Stretching zero-point energy of dibromo(methyl)borane

Consider the 6 bonds of dibromo(methyl)borane (SMILES CB(Br)Br), leaving out all other motion: 1 is B–Br (1.928 Å, a = 1.55 Å⁻¹); 2 is C–B (1.561 Å, a = 1.66 Å⁻¹); 3 is B–Br (1.924 Å, a = 1.54 Å⁻¹); 4 and 5 are C–H (1.105 Å, a = 1.93 Å⁻¹); 6 is C–H (1.099 Å, a = 1.92 Å⁻¹). With Δrᵢ a bond's extension and aᵢ its Morse parameter, let xᵢ = aᵢΔrᵢ ∈ ℝ, pᵢ = −i∂/∂xᵢ and yᵢ = 1 − exp(−xᵢ). Wilson's kinetic matrix and B3LYP/def2-SVP force constants, rounded and without couplings under 0.4%, give symmetric matrices g and f. In cm⁻¹, H = p·gp + y·fy, with

p·gp = 4.19p₁² + 8.09p₂² + 4.14p₃² + 67.5(p₄² + p₅²) + 66.8p₆² − 4p₁p₂ − 3.4(p₁p₃ + p₄p₆ + p₅p₆) − 4.1p₂p₃ − 3(p₂p₄ + p₂p₅) − 3.6p₂p₆ − 2.8p₄p₅,
y·fy = 29900y₁² + 36900y₂² + 30700y₃² + 35200(y₄² + y₅²) + 36800y₆² + 4600y₁y₂ + 7300y₁y₃ + 4100y₂y₃ + 710(y₂y₄ + y₂y₅) + 310y₄y₅.

Bound its lowest eigenvalue E. All claims are about this model, not about experiment.

Bounds, including any figure marked "at least", are rounded outwards (lower ones down, upper ones up); within lower bounds, ε and d·η/2 are rounded up, and the bonds' energies down. The percentages below come from the printed numbers.

Uncoupled, each bond would be a Morse oscillator with energy √(gᵢᵢfᵢᵢ) − gᵢᵢ/4, in all 352.903 + 544.348 + 355.473 + 2·1524.553 + 1551.178 = 5853.008. Since |2gᵢⱼpᵢpⱼ| ≤ ε(gᵢᵢpᵢ² + gⱼⱼpⱼ²) for ε = |gᵢⱼ|/√(gᵢᵢgⱼⱼ), and likewise for f, paying for the cross terms leaves the shares (0.247, 0.093, 0.236, 0.888, 0.888, 0.87) of the gᵢᵢ and (0.809, 0.849, 0.818, 0.985, 0.985, 1) of the fᵢᵢ. So E ≥ 157.96 + 153.33 + 156.39 + 2·1426.62 + 1447.88 = 4768.8, and with one quantum in bond 2 the next level is at least 5074.35.

Completing a square with any vector field F(x) gives p·gp ≥ div F − F·g⁻¹F. Take F = N(y − η) for a matrix N with diagonal d, so that div F = Σdᵢ(1 − yᵢ), and put η = f⁻¹d/2. What remains is a quadratic form, and

E ≥ tr N − d·η/2 whenever f − Nᵀg⁻¹N ⪰ 0.

For N = diag(163.1, 255.7, 161.7, 1464.6, 1464.6, 1471.1) that matrix has the pivots 18500, 21500, 16900, 2760, 2280, 4.49, and E ≥ 4980.8 − 45.72. The choice N = √(gf) makes the matrix vanish. Its trace is half the sum of the harmonic frequencies 425.0, 790.5, 1121.9, 3029.1, 3107.8, 3164.8, which before their rounding is at least 5819.56. It has d = (321.95, 524.31, 324.30, 1540.87, 1540.87, 1567.28) and η = (0.00438, 0.00617, 0.00435, 0.0217, 0.0217, 0.0213), whose unrounded values give d·η/2 ≤ 53.20.

From above, take the product of exp(−bᵢ(1 − mᵢ)xᵢ + bᵢyᵢ), with b = (84.48, 67.54, 86.11, 22.84, 22.84, 23.47) and means ⟨y⟩ = m = (0.00484, 0.00642, 0.0048, 0.0217, 0.0217, 0.0213). Its energy is 2900.41 (kinetic) + 2899.92 (variances) + 53.56 (m·fm). Ritz's method multiplies it by polynomials in y. Each distance below is to the best opposite bound, 5766.36 or 5766.69, relative to the anharmonic correction 53.20.

method | bound | distance | time
N diagonal | ≥ 4935.08 | 1560% | 30 ms
N on bonds that meet (24 entries) | ≥ 5765.0 | 3.2% | 30 ms
N full (36 entries) | ≥ 5766.36 | 0.62% | 20 ms
degree 0 (1 function) | ≤ 5853.9 | 165% | 40 ms
degree 2 (28 functions) | ≤ 5779.1 | 24% | 40 ms
degree 4 (210 functions) | ≤ 5768.8 | 4.6% | 70 ms
degree 6 (924 functions) | ≤ 5767.01 | 1.2% | 80 ms
degree 8 (3003 functions) | ≤ 5766.69 | 0.62% | 100 ms

Temple's inequality cannot start, since 5074.35 is 692 below the trial energy. So 5766.36 ≤ E ≤ 5766.69 for dibromo(methyl)borane, and the uncoupled value is too high by at least 86.

Forcing some entries of N to zero, and maximizing its trace again, shows what the 5 kinds of pair with the largest |NᵢⱼNⱼᵢ| are worth; the loss is the fall in the lower bound. Couplings are relative to the geometric mean of the diagonal, and the correlation of the y's is the Ritz state's.

pairs | bonds | in g | in f | correlation | loss
(2,3) | C–B, B–Br | −0.354 | 0.061 | −0.224 | 150
(1,2) | B–Br, C–B | −0.344 | 0.069 | −0.223 | 140
(1,3) | B–Br, B–Br | −0.408 | 0.120 | −0.311 | 130
(2,6) | C–B, C–H | −0.077 | 0 | −0.035 | 42
(4,6) (5,6) | C–H, C–H | −0.025 | 0 | −0.013 | 55

For other masses, recalculate the full N, and the Ritz value at degree 8 with b and m adapted to the new g. A deuteron on bond 4 makes g₄₄ = 36.37 and 5362.98 ≤ E ≤ 5363.31. A deuteron on bond 6 makes g₆₆ = 35.99 and 5355.55 ≤ E ≤ 5355.88. In this model deuterium therefore prefers bond 6 (C–H), by at least 7.1 cm⁻¹.

Gaps and ratios use the printed bounds unless stated. Intermediate decimals and uncertified values are each rounded from full precision. The final lower bound is that of the full N, kept to eight decimals.